Raising a lower bound with dressed operators: 7 electrons in 6 orbitals of CH₂=CHCH₂···Cl···SiH₃ with Cl 2.01 Å from C2 and 2.82 Å from Si

The reacting complex CH₂=CHCH₂···Cl···SiH₃, with Cl 2.01 Å from C2 and 2.82 Å from Si, in a straight line. Bond lengths in Å: C3–C4 1.32. We keep 7 electrons in 6 delocalized ROHF/6-31G orbitals of the doublet, named by their main parts, and freeze the other 50. Filled in the mean field: 1 = σ(Cl–C2), 2 = p(Cl), 3 = π(C3–C4). Half filled: 4 = sp(Si). Empty: 5 = σ*(Cl–C2) − π*(C3–C4), 6 = σ*(Cl–C2) + π*(C3–C4).

Let a_p and b_p remove an up and a down electron from orbital p, and E_pq = a_p†a_q + b_p†b_q. Then H = Σ h_pq E_pq + ½ Σ (pq|rs) (E_pq E_rs − δ_qr E_ps) is defined by these rounded integrals, with h_pq = h_qp and (pq|rs) = (qp|rs) = (rs|pq). Any others are set to zero. That can drop small repulsion integrals. With that and the rounding, this H is only a model of the active space. Energies are in millihartree.
h11 = −2483, h22 = −2298, h33 = −1701, h44 = −1334, h55 = −1717, h66 = −1518, h12 = 8, h13 = 132, h14 = −56, h15 = −150, h16 = −91, h23 = 83, h24 = −2, h25 = 21, h26 = 2, h34 = −11, h35 = 171, h36 = −45, h45 = 140, h46 = 104, h56 = −237
(11|11) = 484, (11|22) = 395, (11|33) = 221, (11|44) = 199, (11|55) = 353, (11|66) = 310, (22|22) = 508, (22|33) = 183, (22|44) = 218, (22|55) = 282, (22|66) = 230, (33|33) = 415, (33|44) = 117, (33|55) = 303, (33|66) = 367, (44|44) = 368, (44|55) = 170, (44|66) = 141, (55|55) = 344, (55|66) = 346, (66|66) = 393
(12|12) = 24, (13|13) = 23, (14|14) = 18, (15|15) = 81, (16|16) = 47, (23|23) = 14, (25|25) = 10, (35|35) = 60, (36|36) = 82, (45|45) = 24, (46|46) = 12, (56|56) = 129
(11|13) = −50, (11|14) = 38, (11|15) = 21, (11|23) = −25, (11|35) = −52, (11|36) = 12, (11|45) = −41, (11|46) = −39, (11|56) = 117, (22|13) = −54, (22|15) = 84, (22|16) = 48, (22|23) = −49, (22|35) = −48, (22|46) = −14, (22|56) = 88, (33|12) = 12, (33|13) = 42, (33|14) = 17, (33|15) = −21, (33|23) = 32, (33|34) = −19, (33|35) = 22, (33|36) = 18, (33|45) = −35, (33|56) = −105, (44|13) = −22, (44|14) = −33, (44|15) = 19, (44|16) = 10, (44|23) = −15, (44|34) = 18, (44|35) = −16, (44|45) = 46, (44|46) = 19, (44|56) = 43, (55|14) = 32, (55|15) = −19, (55|16) = −20, (55|45) = −43, (55|46) = −27, (55|56) = 26, (66|13) = 23, (66|14) = 34, (66|15) = −45, (66|16) = −22, (66|23) = 20, (66|34) = −13, (66|35) = −11, (66|36) = 38, (66|45) = −48, (66|46) = −27, (66|56) = −28
(12|25) = 13, (13|15) = −24, (13|23) = 15, (13|35) = 10, (13|36) = 11, (13|56) = −41, (14|15) = −21, (14|16) = −17, (14|45) = −18, (14|46) = −13, (14|56) = 15, (15|16) = 53, (15|23) = −17, (15|36) = −26, (15|45) = 20, (15|46) = 15, (16|35) = −14, (16|45) = 17, (16|46) = 13, (16|56) = −21, (23|35) = 10, (23|56) = −27, (26|36) = 12, (34|56) = 11, (35|36) = −58, (35|56) = −38, (45|46) = 15, (46|56) = −21

E₀ is the lowest energy of this finite-basis H for 7 electrons with total spin 1/2. ⟨H⟩ is linear in the moments γ_pq = ⟨E_pq⟩ and Γ(pq|rs) = ⟨E_pq E_rs⟩ − δ_qr γ_ps, the spin-free one- and two-electron reduced density matrices (RDMs). As H is real, we can take the state to be real, with γ_pq = γ_qp and Γ(pq|rs) = Γ(rs|pq) = Γ(qp|sr). Minimizing ⟨H⟩ over all values of the moments that meet a chosen set of necessary conditions is a semidefinite program, and gives a lower bound (the variational 2-RDM method, or bootstrap).

Our operators are the excitations E_pq, the triplet excitations M_pq = √6 b_p†a_q, the singlet pairs S_pq = b_q a_p + b_p a_q, the triplet pairs T_pq = √6 a_q a_p, the hole pairs S† and T†, and c_p = √2 a_p and c†. The square roots only clear fractions. Averaging a state over all directions of its spin leaves γ and Γ unchanged, so we always do so, for trial states too. Then γ and Γ determine the averages of our operators' products. Normal ordering gives
⟨S_pq†S_rs⟩ = Γ(pr|qs) + Γ(ps|qr)
For holes, add 2δ_pq w_rs + 2δ_rs w_pq − δ_ps w_rq − δ_rq w_ps to each Γ(pq|rs), where w = δ − γ.

The N-representability conditions that we impose are:
- Sum rules, two for the number of electrons and one for the total spin: Σ γ_pp = 7, Σ_r Γ(pq|rr) = 6γ_pq and Σ Γ(pq|qp) = −12.
- Box bounds: 0 ≤ γ_pp ≤ 2, 0 ≤ Γ(pp|qq) ≤ 4, and any other γ is within ±1 and Γ within ±2.
- ⟨A†A⟩ ≥ 0 for each single operator A above.
- The square O†O has ⟨O†O⟩ ≥ 0 for every real combination O of the operators in a chosen basis, so that their moment matrix ⟨A†B⟩ is positive semidefinite. It has a block for each type of operator, and the constant 1 counts as type E. Complete blocks give the P (S, T), Q (S†, T†) and G (E, M) conditions.

This H is small enough to diagonalize, so we do that first. To make a trial state, we take the main kets of the exact lowest state, and optimize and round their amplitudes. This trial state, which we don't normalize, gives an upper bound. In its kets, pq creates the singlet pair a_p†b_q† + a_q†b_p†, pp creates a_p†b_p†, and a lone p creates a_p†.
ψ = 100|11 22 33 4⟩ − 10|11 22 55 4⟩ − 10|11 22 66 4⟩ + 9|11 22 56 4⟩ − 8|22 33 55 4⟩ − 5|22 33 56 4⟩ − 4|11 22 33 5⟩ − 4|11 22 33 6⟩ + 4|14 22 33 5⟩ − 4|22 33 66 4⟩ − 3|11 22 44 3⟩ − 3|11 25 33 4⟩ + 3|14 22 33 6⟩ + 3|22 33 55 1⟩ − 2|11 22 34 5⟩ + 2|11 23 66 4⟩ − 2|13 22 56 4⟩ − 2|22 33 44 1⟩ − 2|22 33 44 5⟩ − 2|22 33 44 6⟩ + 2|22 33 56 1⟩ + 2|22 55 66 4⟩ + |11 22 36 4⟩ − |11 26 33 4⟩ − |14 22 55 6⟩ + |15 22 33 4⟩ + |15 22 36 4⟩ + |22 33 66 1⟩
Its energy is U ≈ −8814.839, and its correlation energy, counted from its first ket, is 48. The orbitals hold 1.96, 2.00, 1.93, 1.00, 0.06 and 0.05 electrons. By the gap we mean U minus the lower bound, and by a gain or loss a rise or fall of the lower bound. We also solve with complete blocks beforehand, and use that bound and E₀ to judge our progress and decide when to stop.

We start with these operators in the basis:
Complete blocks: E, M, T†
The bound is then −8828.11.

The solver's cost grows with the size of the moment matrix, so here we add dressed operators: fixed combinations of up to 5 terms, each of which takes only one row. To find candidates, we take the matrix that each block would have if it were complete, as 1 − θ times its value at the minimizer plus θ times its value in ψ. We search it for small submatrices with a negative eigenvalue, and round the lowest eigenvectors of the most promising. There are three ways to use each: imposing only its own square, adding it to the basis as one operator, so that it can mix with the others in its block, and adding each of its terms separately. Each way includes the one before. At each step we try each candidate as one operator, and keep the one that gains most. Afterwards we compare the three ways for the winner and a random sample of the others. Choices are made before rounding, and ties or very near ties are broken arbitrarily. Gains, losses and computed bounds follow from the rounded gaps, so a very small gain or loss shows as zero. Moments, matrix entries, weights and other diagnostics are each rounded from unrounded values, so they can disagree in the last digits, or show as zero when small. Numbers are computed in floating point unless they are called proved. Proved bounds are rounded outwards, and the windows between them come from the printed numbers, as do percentages. By the minimizer we mean the optimal moments, taken near their analytic centre if they aren't unique.

The dual solution is a certificate: it writes ⟨H⟩ as the bound plus nonnegative terms, such as weighted squares. A term's slack is its value in ψ, so the slacks add up to the gap and show where the bound, or ψ, falls short. In a tight certificate, an operator's square can therefore have a large weight only if the operator nearly annihilates ψ. A certificate's split into squares isn't unique, so squares that we quote in different places can come from different splits. If a square averages to −v at the minimizer, forcing it up to zero should raise the bound by about kv²/2, where k is its stiffness. A new operator often gains more than that, since it allows other squares too. One extra solve gives the stiffness of every square: 1/k = gᵀ(∇²Φ)⁻¹g, where g is the gradient of that average with respect to the independent moments, and Φ = −μ Σ log det is the interior-point solver's barrier, summed over the blocks and scalar inequalities, at the central path's point with μ = gap/200.

Step 1. The gap is 13.27. We try 15 candidates, and show 6.
Slack in each block or other part of the certificate, leaving out any that rounds to zero: E 6.6, M 6.4, T† 0.3.
The minimizer has Γ(45|45) = −0.15 (0.00 in ψ; coefficient 24 in ⟨H⟩, counting every term with this moment), Γ(33|33) = 1.89, Γ(34|34) = −0.14, Γ(35|35) = −0.34, Γ(44|44) = 0.01 and Γ(55|55) = 0.06. For O = S44 + S55 + 0.2 S33,
⟨O†O⟩ = 2Γ(44|44) + 2Γ(55|55) + 0.08Γ(33|33) + 4Γ(45|45) + 0.8Γ(34|34) + 0.8Γ(35|35) = 0.02 + 0.12 + 0.15 − 0.60 − 0.11 − 0.27 = −0.69, against 0.072 in ψ.
θ | O | ⟨O†O⟩ | in ψ | k | kv²/2 | gain from its square | as one operator | as separate terms
0 | S44 + 0.9 S55 + 0.8 S66 + 0.3 S33 + 0.2 S11 | −1.4 | 0.12 | 2.2 | 2.2 | 1.68 | 1.68 | 2.15
0 | S44 + S55 + 0.2 S33 | −0.69 | 0.072 | 5.9 | 1.4 | 1.11 | 1.11 | 1.12
0 | S44† + 0.9 S33† + 0.2 S55† | −0.52 | 0.15 | 2.4 | 0.32 | 0.24 | 0.24 | 0.25
0.7 | S33† + S44† + 0.8 S11† + 0.2 S55† + 0.2 S66† | −1.1 | 0.07 | 1.5 | 0.91 | 0.65 | 0.65 | 1.22
0 | T36 − 0.5 T35 | −0.015 | 0.011 | 690 | 0.08 | 0.09 | 0.09 | 0.09
0.7 | T36 − 0.7 T35 + 0.2 T16 + 0.1 T26 | −0.021 | 0.0045 | 450 | 0.10 | 0.12 | 0.12 | 0.18
We keep S44 + 0.9 S55 + 0.8 S66 + 0.3 S33 + 0.2 S11. Since S66 takes an electron from the nearly empty orbital 6, it nearly annihilates ψ, and its square averages to only 0.048 there.

Step 2. The gap is 11.59. We try 14 candidates, and show 6.
Terms with most slack, taking at most one from each block: the square of M14 − 0.99 M46 − 0.69 M45 + 0.56 M11 + … with weight 7.6 has 2.0; the square of E15 − E11 − 0.86 E14 + 1.57 + … with weight 47 has 1.8.
The minimizer has Γ(45|46) = −0.14 (0.00 in ψ; coefficient 30 in ⟨H⟩). For A = S44, B = S56, C = S66 and D = S33,
⟨A†A⟩ = 2Γ(44|44) = 0.03
⟨A†B⟩ = 2Γ(45|46) = −0.28, ⟨B†B⟩ = Γ(55|66) + Γ(56|65) = 0.05
⟨A†C⟩ = 2Γ(46|46) = 0.10, ⟨B†C⟩ = 2Γ(56|66) = −0.02, ⟨C†C⟩ = 2Γ(66|66) = 0.10
⟨A†D⟩ = 2Γ(34|34) = 0.07, ⟨B†D⟩ = 2Γ(35|36) = 0.22, ⟨C†D⟩ = 2Γ(36|36) = −0.56, ⟨D†D⟩ = 2Γ(33|33) = 3.77
So O = A + 0.9B − 0.4C − 0.1D has ⟨O†O⟩ = −0.54, against 0.016 in ψ.
θ | O | ⟨O†O⟩ | in ψ | k | kv²/2 | gain from its square | as one operator | as separate terms
0 | S44 + 0.9 S56 − 0.4 S66 − 0.1 S33 | −0.54 | 0.016 | 17 | 2.5 | 1.84 | 1.84 | 2.60
0.7 | S44 + 0.9 S56 − 0.5 S66 − 0.1 S33 | −0.57 | 0.018 | 14 | 2.3 | 1.70 | 1.70 | 2.60
0.7 | S11† + 0.7 S33† + 0.6 S22† + 0.2 S55† + 0.1 S66† | −0.21 | 0.015 | 22 | 0.49 | 0.61 | 0.61 | 0.88
0 | S22† + 0.06 S55† | −0.012 | 0.014 | 2400 | 0.17 | 0.15 | 0.15 | 0.30
0 | S22† + 0.8 S11† + 0.1 S55† | −0.067 | 0.023 | 120 | 0.27 | 0.31 | 0.31 | 0.54
0.7 | T36 − 0.7 T35 + 0.2 T16 | −0.020 | 0.0054 | 490 | 0.10 | 0.13 | 0.13 | 0.13
We keep S44 + 0.9 S56 − 0.4 S66 − 0.1 S33. To see why S56 and S33 go together, note that S56|11 22 56 4⟩ = S33|11 22 33 4⟩. These kets have amplitudes 9 and 100 in ψ, so they cancel in S56 − 0.09 S33. Its square averages to 0.016 in ψ, against 0.047 for S56 alone.

Step 3. The gap is 9.75. We try 14 candidates, and show 5.
The minimizer has Γ(46|46) = −0.051 (0.00 in ψ; coefficient 12 in ⟨H⟩), Γ(45|46) = −0.035 (−0.001 in ψ; coefficient 30 in ⟨H⟩), Γ(44|44) = 0.034, Γ(55|66) = 0.07, Γ(56|65) = −0.01, Γ(56|66) = −0.009 and Γ(66|66) = 0.05. For O = S44 + 0.7 S56 + 0.7 S66,
⟨O†O⟩ = 2Γ(44|44) + 0.49[Γ(55|66) + Γ(56|65)] + 0.98Γ(66|66) + 2.8Γ(45|46) + 2.8Γ(46|46) + 1.96Γ(56|66) = 0.068 + 0.029 + 0.049 − 0.098 − 0.143 − 0.018 = −0.113, against 0.026 in ψ.
θ | O | ⟨O†O⟩ | in ψ | k | kv²/2 | gain from its square | as one operator | as separate terms
0 | S44 + 0.7 S56 + 0.7 S66 − 0.6 S35 | −0.18 | 0.038 | 8.3 | 0.13 | 0.13 | 0.36 | 1.05
0 | S44 + 0.7 S56 + 0.7 S66 | −0.11 | 0.026 | 8.6 | 0.05 | 0.06 | 0.23 | 0.76
0.7 | S33† − 0.9 S44† − 0.2 S56† + 0.1 S55† + 0.1 S66† | −0.30 | 0.018 | 2.4 | 0.11 | 0.10 | 0.10 | 0.10
0.7 | S44† − 0.8 S33† − 0.1 S55† + 0.1 S56† | −0.24 | 0.049 | 2.9 | 0.08 | 0.08 | 0.08 | 0.09
0 | T36 − 0.7 T35 − 0.2 T15 − 0.2 T46 | −0.030 | 0.0072 | 380 | 0.17 | 0.21 | 0.21 | 0.24
We keep S44 + 0.7 S56 + 0.7 S66 − 0.6 S35. Since S35 takes an electron from the nearly empty orbital 5, it nearly annihilates ψ, and its square averages to only 0.026 there.

Step 4. The gap is 9.39. We try 13 candidates, and show 5.
θ | O | ⟨O†O⟩ | in ψ | k | kv²/2 | gain from its square | as one operator | as separate terms
0 | S44 + 0.9 S55 − 0.5 S35 + 0.4 S56 + 0.1 S11 | −0.18 | 0.033 | 19 | 0.31 | 0.25 | 0.43 | 0.86
0 | S44† − 0.9 S33† − 0.6 S11† − 0.1 S55† − 0.1 S66† | −0.30 | 0.040 | 1.6 | 0.07 | 0.07 | 0.07 | 0.11
0.7 | S44† − 0.7 S33† + 0.1 S56† − 0.1 S66† | −0.18 | 0.043 | 3.3 | 0.05 | 0.06 | 0.06 | 0.06
0.7 | T36 − 0.7 T35 + 0.2 T16 | −0.029 | 0.0054 | 510 | 0.21 | 0.25 | 0.25 | 0.27
0 | T36 − 0.7 T35 − 0.3 T46 − 0.2 T15 − 0.2 T45 | −0.039 | 0.0091 | 190 | 0.14 | 0.18 | 0.18 | 0.28
We keep S44 + 0.9 S55 − 0.5 S35 + 0.4 S56 + 0.1 S11. Note that S55|22 33 55 4⟩ = S11|11 22 33 4⟩. These kets have amplitudes −8 and 100 in ψ, so they cancel in S55 + 0.08 S11. Its square averages to 0.043 in ψ, against 0.067 for S55 alone.

Step 5. The gap is 8.96. We try 15 candidates, and show 5.
Slack by part: E 4.4, M 3.9, S 0.3, T† 0.4.
The minimizer has Γ(22|22) = 1.976 (1.995 in ψ) and Γ(25|25) = −0.09 (0.00 in ψ; coefficient 10 in ⟨H⟩). For A = S22† and B = S55†,
⟨A†A⟩ = 4 − 4γ22 + 2Γ(22|22) = 0
⟨A†B⟩ = 2Γ(25|25) = −0.18, ⟨B†B⟩ = 4 − 4γ55 + 2Γ(55|55) = 3.78
So O = A + 0.05B has ⟨O†O⟩ = −0.0086, against 0.010 in ψ.
θ | O | ⟨O†O⟩ | in ψ | k | kv²/2 | gain from its square | as one operator | as separate terms
0.7 | S36 − 0.6 S35 − 0.3 S15 − 0.2 S45 | −0.024 | 0.0035 | 1100 | 0.32 | 0.36 | 0.49 | 0.81
0 | S22† + 0.05 S55† | −0.0086 | 0.010 | 3300 | 0.12 | 0.11 | 0.11 | 0.20
0.7 | S22† + 0.9 S11† + 0.6 S33† + 0.16 S55† + 0.1 S66† | −0.13 | 0.007 | 25 | 0.21 | 0.28 | 0.28 | 0.46
0 | S33† + S44† + 0.6 S11† + 0.2 S55† + 0.1 S66† | −0.18 | 0.068 | 1.8 | 0.03 | 0.03 | 0.03 | 0.05
0.7 | T36 − 0.7 T35 + 0.2 T16 + 0.1 T26 | −0.029 | 0.0045 | 510 | 0.21 | 0.23 | 0.23 | 0.25
We keep S36 − 0.6 S35 − 0.3 S15 − 0.2 S45.

Step 6. The gap is 8.47. We try 16 candidates, and show 5.
The minimizer has Γ(22|22) = 1.977 (1.995 in ψ) and Γ(25|25) = −0.09 (0.00 in ψ; coefficient 10 in ⟨H⟩). For A = S22† and B = S55†,
⟨A†A⟩ = 4 − 4γ22 + 2Γ(22|22) = 0
⟨A†B⟩ = 2Γ(25|25) = −0.18, ⟨B†B⟩ = 4 − 4γ55 + 2Γ(55|55) = 3.76
So O = A + 0.05B has ⟨O†O⟩ = −0.0086, against 0.010 in ψ.
θ | O | ⟨O†O⟩ | in ψ | k | kv²/2 | gain from its square | as one operator | as separate terms
0 | S55 + 0.8 S66 − 0.5 S45 + 0.2 S33 + 0.1 S11 | −0.038 | 0.025 | 58 | 0.04 | 0.05 | 0.15 | 0.46
0 | S55 + 0.8 S66 + 0.24 S33 + 0.1 S11 | −0.021 | 0.025 | 96 | 0.02 | 0.02 | 0.14 | 0.35
0.7 | S36 − 0.7 S35 + 0.4 S44 + 0.3 S16 | −0.018 | 0.0037 | 780 | 0.13 | 0.16 | 0.17 | 0.45
0 | S22† + 0.05 S55† | −0.0086 | 0.010 | 3400 | 0.13 | 0.12 | 0.12 | 0.21
0.7 | S11† + S22† + 0.7 S33† + 0.2 S55† + 0.1 S66† | −0.16 | 0.015 | 16 | 0.20 | 0.29 | 0.29 | 0.48
We keep S11† + S22† + 0.7 S33† + 0.2 S55† + 0.1 S66†. Note that S11†|22 33 55 4⟩ = S55†|11 22 33 4⟩. These kets have amplitudes −8 and 100 in ψ, so they cancel in S11† + 0.08 S55†. Its square averages to 0.028 in ψ, against 0.053 for S11† alone.

Step 7. The gap is 8.18. We try 15 candidates, and show 4.
Terms with most slack: the square of E15 − 0.78 E11 − 0.75 E66 + 2.35 + … with weight 84 has 1.2; the square of M16 − 0.93 M14 − 0.84 M11 + 0.72 M15 + … with weight 4.9 has 1.0.
The minimizer has Γ(22|22) = 1.979 (1.995 in ψ). For A = S22† and B = S55†,
⟨A†A⟩ = 4 − 4γ22 + 2Γ(22|22) = 0
⟨A†B⟩ = 2Γ(25|25) = −0.13, ⟨B†B⟩ = 4 − 4γ55 + 2Γ(55|55) = 3.75
So O = A + 0.03B has ⟨O†O⟩ = −0.0044, against 0.0034 in ψ.
θ | O | ⟨O†O⟩ | in ψ | k | kv²/2 | gain from its square | as one operator | as separate terms
0 | S56 + 0.9 S44 + 0.9 S45 − 0.7 S55 − 0.1 S33 | −0.076 | 0.045 | 32 | 0.09 | 0.11 | 0.29 | 0.50
0 | S44† + 0.7 S33† + 0.6 S13† + 0.1 S55† + 0.1 S66† | −0.16 | 0.073 | 2.8 | 0.04 | 0.03 | 0.03 | 0.06
0 | S22† + 0.03 S55† | −0.0044 | 0.0034 | 6900 | 0.07 | 0.10 | 0.13 | 0.16
0.7 | T36 − 0.6 T35 − 0.2 T15 + 0.07 T26 | −0.014 | 0.0045 | 610 | 0.06 | 0.08 | 0.08 | 0.09
We keep S56 + 0.9 S44 + 0.9 S45 − 0.7 S55 − 0.1 S33. Note that S55|11 22 55 4⟩ = S33|11 22 33 4⟩. These kets have amplitudes −10 and 100 in ψ, so they cancel in S55 + 0.1 S33. Its square averages to 0.030 in ψ, against 0.067 for S55 alone.

Step 8. The gap is 7.89. We try 15 candidates, and show 6.
The minimizer has Γ(34|34) = −0.068 (0.00 in ψ; coefficient 0 in ⟨H⟩), γ33 = 1.900, γ44 = 1.009, Γ(33|33) = 1.88 and Γ(44|44) = 0.029. For O = S44† + 0.6 S33†,
⟨O†O⟩ = [4 − 4γ44 + 2Γ(44|44)] + 0.36[4 − 4γ33 + 2Γ(33|33)] + 2.4Γ(34|34) = 0.022 + 0.058 − 0.163 = −0.083, against 0.068 in ψ.
θ | O | ⟨O†O⟩ | in ψ | k | kv²/2 | gain from its square | as one operator | as separate terms
0 | S36 − 0.9 S35 + 0.7 S16 + 0.5 S44 + 0.4 S15 | −0.029 | 0.010 | 170 | 0.07 | 0.09 | 0.21 | 0.40
0 | S36 − 0.8 S35 + 0.5 S16 + 0.3 S44 | −0.016 | 0.0063 | 680 | 0.09 | 0.10 | 0.19 | 0.34
0.7 | S36 − 0.8 S35 + 0.3 S16 + 0.2 S44 − 0.02 S23 | −0.014 | 0.0030 | 1300 | 0.13 | 0.15 | 0.22 | 0.41
0 | S44† + 0.6 S33† | −0.083 | 0.068 | 6.1 | 0.02 | 0.02 | 0.02 | 0.03
0.7 | S44† − 0.9 S11† + 0.8 S33† − 0.2 S56† | −0.21 | 0.022 | 2.2 | 0.05 | 0.04 | 0.05 | 0.06
0 | T36 − 0.6 T35 − 0.2 T15 | −0.013 | 0.0053 | 690 | 0.06 | 0.07 | 0.07 | 0.08
We keep S36 − 0.8 S35 + 0.3 S16 + 0.2 S44 − 0.02 S23.

Step 9. The gap is 7.67. We try 10 candidates, and show 5.
The minimizer has Γ(34|34) = −0.04 (0.00 in ψ; coefficient 0 in ⟨H⟩) and Γ(14|34) = −0.022 (0.000 in ψ; coefficient 0 in ⟨H⟩). For A = S44†, B = S13† and C = S33†,
⟨A†A⟩ = 4 − 4γ44 + 2Γ(44|44) = 0.025
⟨A†B⟩ = 2Γ(14|34) = −0.044, ⟨B†B⟩ = 2 − γ11 − γ33 + Γ(11|33) + Γ(13|31) = 0.02
⟨A†C⟩ = 2Γ(34|34) = −0.09, ⟨B†C⟩ = −2γ13 + 2Γ(13|33) = 0.02, ⟨C†C⟩ = 4 − 4γ33 + 2Γ(33|33) = 0.16
So O = A + 0.7B + 0.4C has ⟨O†O⟩ = −0.062, against 0.053 in ψ.
θ | O | ⟨O†O⟩ | in ψ | k | kv²/2 | gain from its square | as one operator | as separate terms
0 | S66 + 0.8 S55 + 0.2 S33 + 0.1 S11 + 0.1 S23 | −0.020 | 0.015 | 90 | 0.02 | 0.02 | 0.15 | 0.27
0 | S44† + 0.7 S13† + 0.4 S33† | −0.062 | 0.053 | 4.8 | 0.01 | 0.01 | 0.01 | 0.02
0.7 | S33† + 0.7 S44† − 0.2 S56† + 0.1 S55† + 0.1 S66† | −0.10 | 0.012 | 5.2 | 0.03 | 0.02 | 0.02 | 0.06
0.7 | S12† + 0.8 S44† − 0.5 S14† | −0.056 | 0.0030 | 8.8 | 0.01 | 0.01 | 0.01 | 0.05
0 | S22† + 0.04 S55† | −0.0048 | 0.0061 | 4000 | 0.05 | 0.05 | 0.09 | 0.15
We keep S66 + 0.8 S55 + 0.2 S33 + 0.1 S11 + 0.1 S23. Note that S66|11 22 66 4⟩ = S33|11 22 33 4⟩. These kets have amplitudes −10 and 100 in ψ, so they cancel in S66 + 0.1 S33. Its square averages to 0.011 in ψ, against 0.048 for S66 alone.

Step 10. The gap is 7.52. We try 11 candidates, and show 4.
The minimizer has Γ(22|22) = 1.980 (1.995 in ψ) and Γ(12|52) = −0.006 (0.000 in ψ; coefficient 26 in ⟨H⟩). For A = S22† and B = S15†,
⟨A†A⟩ = 4 − 4γ22 + 2Γ(22|22) = 0
⟨A†B⟩ = 2Γ(12|52) = −0.012, ⟨B†B⟩ = 2 − γ11 − γ55 + Γ(11|55) + Γ(15|51) = 0.009
So O = A + 0.7B has ⟨O†O⟩ = −0.012, against 0.0072 in ψ.
θ | O | ⟨O†O⟩ | in ψ | k | kv²/2 | gain from its square | as one operator | as separate terms
0 | S22† + 0.7 S15† | −0.012 | 0.0072 | 360 | 0.03 | 0.04 | 0.17 | 0.21
0 | S33† + 0.9 S44† − 0.2 S56† + 0.1 S55† + 0.1 S66† | −0.11 | 0.018 | 3.2 | 0.02 | 0.02 | 0.02 | 0.06
0.7 | S44† + 0.9 S12† + 0.7 S13† − 0.6 S14† | −0.10 | 0.009 | 3.6 | 0.02 | 0.02 | 0.02 | 0.08
0 | T36 − 0.6 T35 − 0.3 T46 − 0.2 T15 | −0.0073 | 0.010 | 370 | 0.01 | 0.01 | 0.01 | 0.02
We keep S22† + 0.7 S15†.

Step 11. The gap is 7.35. We try 11 candidates, and show 5.
The minimizer has Γ(14|34) = −0.026 (0.000 in ψ; coefficient 0 in ⟨H⟩), Γ(11|33) = 3.756 (3.785 in ψ), γ11 = 1.955, γ33 = 1.905, γ44 = 1.003, Γ(13|31) = −1.880 and Γ(44|44) = 0.020. For O = S13† + 0.9 S44†,
⟨O†O⟩ = [2 − γ11 − γ33 + Γ(11|33) + Γ(13|31)] + 0.81[4 − 4γ44 + 2Γ(44|44)] + 3.6Γ(14|34) = 0.016 + 0.023 − 0.094 = −0.055, against 0.021 in ψ.
θ | O | ⟨O†O⟩ | in ψ | k | kv²/2 | gain from its square | as one operator | as separate terms
0 | S13† + 0.9 S44† | −0.055 | 0.021 | 5.5 | 0.01 | 0.01 | 0.02 | 0.03
0 | S22† + 0.03 S55† | −0.0033 | 0.0034 | 6100 | 0.03 | 0.05 | 0.07 | 0.09
0 | S22† − 0.8 S23† | −0.0066 | 0.0010 | 680 | 0.01 | 0.05 | 0.06 | 0.10
0.7 | S44† + 0.8 S13† + 0.7 S12† − 0.6 S14† | −0.12 | 0.010 | 4.1 | 0.03 | 0.02 | 0.03 | 0.06
0 | S23† + 0.04 S66† | −0.0026 | 0.0017 | 4400 | 0.01 | 0.04 | 0.10 | 0.11
We keep S23† + 0.04 S66†.

Step 12. The gap is 7.25. We try 11 candidates, and show 5.
The minimizer has Γ(22|22) = 1.983 (1.995 in ψ) and Γ(25|25) = −0.06 (0.00 in ψ; coefficient 10 in ⟨H⟩). For A = S22† and B = S55†,
⟨A†A⟩ = 4 − 4γ22 + 2Γ(22|22) = 0
⟨A†B⟩ = 2Γ(25|25) = −0.125, ⟨B†B⟩ = 4 − 4γ55 + 2Γ(55|55) = 3.78
So O = A + 0.03B has ⟨O†O⟩ = −0.0041, against 0.0034 in ψ.
θ | O | ⟨O†O⟩ | in ψ | k | kv²/2 | gain from its square | as one operator | as separate terms
0 | S46 + 0.6 S16 + 0.6 S44 + 0.5 S15 − 0.2 S66 | −0.013 | 0.026 | 170 | 0.01 | 0.02 | 0.06 | 0.22
0 | S22† + 0.03 S55† | −0.0041 | 0.0034 | 6000 | 0.05 | 0.06 | 0.16 | 0.18
0.7 | S33† + 0.7 S44† − 0.2 S56† + 0.1 S55† + 0.1 S66† | −0.088 | 0.012 | 5.2 | 0.02 | 0.02 | 0.02 | 0.09
0 | S44† + 0.9 S12† + 0.8 S13† | −0.088 | 0.022 | 3.3 | 0.01 | 0.01 | 0.02 | 0.05
0.7 | S12† + 0.7 S44† − 0.5 S14† | −0.049 | 0.0020 | 12 | 0.01 | 0.02 | 0.03 | 0.05
We keep S22† + 0.03 S55†.

Step 13. The gap is 7.09. We try 9 candidates, and show 5.
The minimizer has Γ(11|22) = 3.899 (3.924 in ψ). For A = S12† and B = S35†,
⟨A†A⟩ = 2 − γ11 − γ22 + Γ(11|22) + Γ(12|21) = 0
⟨A†B⟩ = Γ(13|25) + Γ(15|23) = 0.0094, ⟨B†B⟩ = 2 − γ33 − γ55 + Γ(33|55) + Γ(35|53) = 0.038
So O = A − 0.2B has ⟨O†O⟩ = −0.0022, against 0.0014 in ψ.
θ | O | ⟨O†O⟩ | in ψ | k | kv²/2 | gain from its square | as one operator | as separate terms
0 | S45 − S46 − 0.5 S55 + 0.4 S66 − 0.1 S14 | −0.021 | 0.081 | 41 | 0.01 | 0.01 | 0.11 | 0.26
0.7 | S12† + 0.7 S44† − 0.5 S14† | −0.047 | 0.0020 | 12 | 0.01 | 0.01 | 0.02 | 0.05
0 | S12† − 0.2 S35† | −0.0022 | 0.0014 | 4100 | 0.01 | 0.02 | 0.04 | 0.07
0 | S12† + S44† + 0.4 S33† | −0.070 | 0.041 | 4.0 | 0.01 | 0.01 | 0.02 | 0.05
0.7 | S33† + 0.6 S44† − 0.2 S56† + 0.1 S55† + 0.1 S66† | −0.074 | 0.010 | 7.1 | 0.02 | 0.02 | 0.02 | 0.10
We keep S45 − S46 − 0.5 S55 + 0.4 S66 − 0.1 S14.

Step 14. The gap is 6.98. We try 10 candidates, and show 5.
The off-diagonal moments that lower the minimizer's energy most, relative to ψ, are γ45 = −0.066 (−0.041 in ψ; coefficient 280 in ⟨H⟩), Γ(56|65) = −0.008 (0.022 in ψ; coefficient 129 in ⟨H⟩) and Γ(16|22) = −0.09 (−0.05 in ψ; coefficient 96 in ⟨H⟩).
The minimizer has Γ(11|22) = 3.899 (3.924 in ψ). For A = S12† and B = S35†,
⟨A†A⟩ = 2 − γ11 − γ22 + Γ(11|22) + Γ(12|21) = 0
⟨A†B⟩ = Γ(13|25) + Γ(15|23) = 0.0099, ⟨B†B⟩ = 2 − γ33 − γ55 + Γ(33|55) + Γ(35|53) = 0.038
So O = A − 0.2B has ⟨O†O⟩ = −0.0024, against 0.0014 in ψ.
θ | O | ⟨O†O⟩ | in ψ | k | kv²/2 | gain from its square | as one operator | as separate terms
0 | S56 + 0.6 S55 + 0.14 S34 + 0.11 S11 + 0.1 S14 | −0.0021 | 0.030 | 300 | <0.01 | 0.00 | 0.11 | 0.23
0 | S33† + 0.9 S44† + 0.1 S55† − 0.1 S56† + 0.1 S66† | −0.12 | 0.029 | 3.1 | 0.02 | 0.02 | 0.02 | 0.10
0.7 | S12† + 0.7 S44† − 0.5 S14† | −0.052 | 0.0020 | 12 | 0.02 | 0.01 | 0.03 | 0.05
0 | S12† − 0.2 S35† | −0.0024 | 0.0014 | 4100 | 0.01 | 0.02 | 0.04 | 0.06
0 | T36 − 0.6 T35 − 0.3 T15 − 0.3 T45 − 0.3 T46 | −0.017 | 0.011 | 140 | 0.02 | 0.02 | 0.02 | 0.04
We keep S56 + 0.6 S55 + 0.14 S34 + 0.11 S11 + 0.1 S14.

Step 15. The gap is 6.87. We try 12 candidates, and show 4.
The minimizer has Γ(13|16) = −0.014 (0.001 in ψ; coefficient 0 in ⟨H⟩) and Γ(13|15) = 0.014 (0.002 in ψ; coefficient −48 in ⟨H⟩). For A = S35†, B = S36†, C = S11† and D = S14†,
⟨A†A⟩ = 2 − γ33 − γ55 + Γ(33|55) + Γ(35|53) = 0.038
⟨A†B⟩ = −γ56 + Γ(33|56) + Γ(35|63) = 0.028, ⟨B†B⟩ = 2 − γ33 − γ66 + Γ(33|66) + Γ(36|63) = 0.047
⟨A†C⟩ = 2Γ(13|15) = 0.027, ⟨B†C⟩ = 2Γ(13|16) = −0.028, ⟨C†C⟩ = 4 − 4γ11 + 2Γ(11|11) = 0.069
⟨A†D⟩ = Γ(13|45) + Γ(15|43) = −0.014, ⟨B†D⟩ = Γ(13|46) + Γ(16|43) = 0.002, ⟨C†D⟩ = −2γ14 + 2Γ(11|14) = 0.017, ⟨D†D⟩ = 2 − γ11 − γ44 + Γ(11|44) + Γ(14|41) = 0.038
So O = A − 0.8B − 0.7C + 0.5D has ⟨O†O⟩ = −0.030, against 0.026 in ψ.
θ | O | ⟨O†O⟩ | in ψ | k | kv²/2 | gain from its square | as one operator | as separate terms
0 | S11† − 0.8 S35† + 0.7 S36† − 0.5 S33† + 0.2 S56† | −0.056 | 0.0094 | 46 | 0.07 | 0.07 | 0.09 | 0.13
0 | S11† − 0.7 S35† + 0.7 S36† + 0.1 S55† + 0.1 S56† | −0.041 | 0.017 | 65 | 0.05 | 0.05 | 0.05 | 0.10
0 | S35† − 0.8 S36† − 0.7 S11† + 0.5 S14† | −0.030 | 0.026 | 72 | 0.03 | 0.03 | 0.05 | 0.08
0.7 | T36 − 0.6 T35 − 0.23 T15 − 0.2 T46 − 0.17 T45 | −0.017 | 0.0064 | 290 | 0.04 | 0.04 | 0.04 | 0.05
We keep S11† − 0.8 S35† + 0.7 S36† − 0.5 S33† + 0.2 S56†.

With 15 dressed operators, the bound is −8821.62 and the gap is 6.78. We stop here to keep the program small. The operators' squares alone would leave a gap of 8.14, and their separate terms (25 operators) would leave 6.57.
For comparison, a greedy search with up to 15 plain operators, which also adds many operators at once and prunes them, picks these, with the gap after each: S11, S33, S44, S55, S56 and S66 → 8.83; S35 → 8.53; S13 → 8.33; S15, S36 and S45 → 7.85; S11†, S22† and S55† → 7.46; S23 → 7.34.

Completing every block, which gives all of P, Q and G, would leave a gap of 5.10. Adding the T1 and T2 conditions as well, ⟨O†O + OO†⟩ ≥ 0 for every cubic O, would leave 1.627.

The sum-of-squares certificate for the conditions that we chose, rounded to rational numbers and verified in exact arithmetic, proves E₀ ≥ −8821.62. These are some of its main squares:
weight | operator | slack
200 | E33 + 0.71 E66 − 0.69 E56 − 2.14 + … | 0.7
121 | E44 + 0.38 E45 − 0.29 E15 − 0.62 + … | 0.5
94 | E15 + 0.75 E16 − 0.63 E11 + 1.36 + … | 0.8
64 | E36 − 0.58 E35 + 0.47 E23 + 0.78 + … | 0.4
46 | M36 − 0.61 M35 − 0.26 M15 + 0.24 M23 + … | 0.4
39 | M15 + 0.81 M16 − 0.26 M35 + 0.21 M56 + … | 0.6

With the trial state, we have proved −8821.62 ≤ E₀ ≤ −8814.83, a window of 6.79, or 14% of ψ's correlation energy. Our earlier diagonalization gave E₀ ≈ −8816.24, so the lower bound is off by 5.38 and the upper by 1.41.